A Delsarte–Yudin test of the axes through an eigenspace embedding of the polar graph of Sp(8, 2) as a ground state of (1 − r²)⁴ on ℝP¹¹⁸

N = 255 undirected axes in ℝ¹¹⁹ act as classical particles. Two at an angle θ have the distance r = sin θ. The energy E sums (1 − r²)⁴ over all 32385 pairs, and E₀ is its minimum. The candidate is the axes through the vertices of the polar graph of Sp(8, 2), which is distance-regular with intersection array {126, 64; 1, 63}, projected on the eigenspace −9 of its adjacency matrix and normalized.

Bounds are rounded outwards (lower ones down, upper ones up). Unlike other decimals, differences from a bound (also as percentages) use its printed value.

A vertex has 126, 128 others at graph distances 1, 2. The eigenvalue equation for the inner products t_i at distance i reads 126t₁ = −9, 1 + 61t₁ + 64t₂ = −9t₁, so they are −1/14, 1/16. Their squares sum to 15/7 over all vertices, which confirms the dimension 255/(15/7) = 119. For axes these inner products are squared.

With t = cos²θ, a pair has f(t) = t⁴. The zonal polynomials of ℝP¹¹⁸ are P₁ = (119t − 1)/118, P₂ = (4961t² − 242t + 1)/4720, P₃ = (130175t³ − 15375t² + 369t − 1)/115168, … Decimals are calculated from unrounded values, and then rounded.
t | partners n | f | P₁ | P₂ | P₃
1/256 | 128 | 1/4294967296 | −137/30208 | 1709/61865984 | 1.8630×10⁻⁶
1/196 | 126 | 1/1475789056 | −11/3304 | −811/36264704 | 4.3390×10⁻⁶
So E/N = ½ Σ n f = 5.75902×10⁻⁸. The candidate's structure factors S_k = 1 + Σ n P_k are S₁ = 0, S₂ = 1.0007, S₃ = 1.0008, so it's a 1-design. Any configuration's S_k are sums of squares, and for h = Σ c_k P_k,
2E/N = 255c₀ − h(1) + Σ n (f − h) + Σ_(k≥1) c_k S_k.
A bound needs h ≤ f and c₁, c₂, … ≥ 0.

Interpolating f at its own 1/256, 1/256, 1/196, 1/196 gives Newton coefficients 1/4294967296, 1/4194304, 0.000111667, 113/6272, and h = 1.29998×10⁻⁷ + (4.67911×10⁻⁵) P₁ + 0.00190944 P₂ + 0.0159396 P₃. It proves E₀/N ≥ −0.008932, and misses the candidate by (c₂S₂ + c₃S₃)/2 ≈ 0.00893.

With S₁ = 0 the 254 partners have the mean t = 4/889, so Jensen's inequality suggests a tangent nearby. At t = 2/445, f = 4.08019×10⁻¹⁰ and f′ = 32/88121125, so the tangent is h = 1.82751×10⁻⁹ + (3.60085×10⁻⁷) P₁. The slack f − h = (1/198025)(t − 2/445)²(12 + 1780t + 198025t²) is nonnegative on [0, 1). Hence E₀/N ≥ (255c₀ − h(1))/2 ≈ (255 × 1.82751×10⁻⁹ − 3.6191×10⁻⁷)/2, and
0.00000005205 ≤ E₀/N ≤ 0.00000005760.

These bounds differ by 5.55×10⁻⁹, which is 9.6% of the upper bound. Of the slack, 44.4% comes from t = 1/256 and 55.6% from t = 1/196.